Ground-state bootstrap of three coupled Kerr oscillators with two-photon driving

Bosonic modes a, b and c have, with no cut-off on the number of quanta,
  H = a†²a² − 2a†a − 0.5(a†² + a²) + b†²b² − 2b†b − 0.5(b†² + b²) + c†²c² − 2c†c − 0.5(c†² + c²) − 0.25(a†b† + ab) − 0.25(a†c† + ac).
Bound its lowest eigenvalue E₀ on both sides.

Bounds, including derived ones, are rounded outwards (lower ones down, upper ones up). Widths and growth factors come from the printed numbers.

Means are taken in a ground state, averaged over (a, b, c) → (−a, −b, −c), (b, c) → (c, b) and complex conjugation, so they are real. The equations of motion are
  [a, H] = 2a†a² − a† − 2a − 0.25b† − 0.25c†
  [b, H] = 2b†b² − 0.25a† − b† − 2b
  [c, H] = 2c†c² − 0.25a† − c† − 2c
Stationarity, ⟨[O, H]⟩ = 0, gives
  O = a²: 4⟨a†a³⟩ − 2⟨a²⟩ − 2⟨a†a⟩ − 0.5⟨b†a⟩ − 0.5⟨c†a⟩ − 1 = 0
  O = a†b: −2⟨a†b†a²⟩ + 2⟨b†²ab⟩ − 0.25⟨a²⟩ + 0.25⟨b²⟩ + 0.25⟨bc⟩ = 0
  O = ab: 2⟨a†a²b⟩ + 2⟨b†ab²⟩ − 0.25⟨a†a⟩ − 4⟨ab⟩ − 2⟨b†a⟩ − 0.25⟨b†b⟩ − 0.25⟨c†b⟩ − 0.25 = 0
  O = b²: 4⟨b†b³⟩ − 0.5⟨b†a⟩ − 2⟨b²⟩ − 2⟨b†b⟩ − 1 = 0
  O = c²: 4⟨c†c³⟩ − 0.5⟨c†a⟩ − 2⟨c²⟩ − 2⟨c†c⟩ − 1 = 0
No operator lowers the ground energy, so ⟨O†[H, O]⟩ ≥ 0:
  O = a: −2⟨a†²a²⟩ + ⟨a²⟩ + 2⟨a†a⟩ + 0.25⟨ab⟩ + 0.25⟨ac⟩ ≥ 0
  O = a†: 2⟨a†²a²⟩ − ⟨a²⟩ + 2⟨a†a⟩ − 0.25⟨ab⟩ − 0.25⟨ac⟩ − 2 ≥ 0
  O = b: −2⟨b†²b²⟩ + 0.25⟨ab⟩ + ⟨b²⟩ + 2⟨b†b⟩ ≥ 0
  O = b†: 2⟨b†²b²⟩ − 0.25⟨ab⟩ − ⟨b²⟩ + 2⟨b†b⟩ − 2 ≥ 0
  O = a†a: 2⟨a²⟩ + 0.25⟨ab⟩ + 0.25⟨ac⟩ ≥ 0
  O = a†b: 2⟨a†²b†a²b⟩ − 2⟨a†b†²ab²⟩ + 0.25⟨a†a²b⟩ − ⟨b†a²b⟩ + ⟨a†ab²⟩ + 4⟨a†b†ab⟩ − 0.25⟨b†ab²⟩ − 0.25⟨b†abc⟩ − 2⟨b†²b²⟩ + 0.5⟨ab⟩ + ⟨b²⟩ ≥ 0

By themselves, squares O†O with O above degree 2 add nothing, since their leading terms can't cancel. They count in the rows that impose both ⟨O†O⟩ ≥ 0 and ⟨O†[H, O]⟩ ≥ 0. The table has the least and greatest ⟨H⟩ that the constraints allow, for all O up to a degree, from exactly checked semidefinite duals. The width between them is relative to 1.30, the best upper bound's gain over the best coherent state, whose energy is about −8.343.

constraints | free moments | lower | upper | width | seconds
squares only | 46 | −9.97 | none | — | 0.1
both, degree 2 | 81 | −9.93 | −2.44 | 5.8 | 0.4
both, degree 3 | 272 | −9.76 | −6.75 | 2.3 | 14

A trial state with 18 oscillator states a mode gives E₀ ≤ −9.64. With constraints left out at degree 3, each bound's distance from the opposite end of the best interval, [−9.76, −9.64], grows by the factor in brackets:

restriction | lower | upper
O above degree 2 only annihilates | −9.89 (×2.1) | −2.64 (×2.4)
O above degree 2 has at most one creation operator | −9.82 (×1.5) | −4.38 (×1.8)
no O above degree 2 mixes modes | −9.87 (×1.9) | −6.27 (×1.2)
⟨O†[H, O]⟩ ≥ 0 only to degree 2, stationarity kept | −9.77 (×1.1) | −5.00 (×1.6)
⟨O†O⟩ only to degree 2 | −9.87 (×1.9) | −6.43 (×1.1)

With ⟨H⟩ at most the trial state's energy, the constraints bound other means, beside uncertified values.

mean of | certified at degree 3 | an optimum with squares only
a†a | [1.82, 2.05] | 1.99
b†b | [1.72, 1.94] | 1.90
a†²a² | [2.30, 2.99] | 2.70
a†² + a² | [2.57, 3.04] | 2.93
a†b + b†a | [2.53, 3.47] | 2.99
a†b† + ab | [2.77, 3.63] | 3.18
a†b†ab | [3.33, 3.93] | 3.84

The best coherent state, rounded to a = −1.3, b = −1.3 and c = −1.3, gives E₀ ≤ −8.331. The ratio ⟨a†²a²⟩/⟨a†a⟩² is in [0.54, 0.91], so the number distribution is narrower than Poisson's.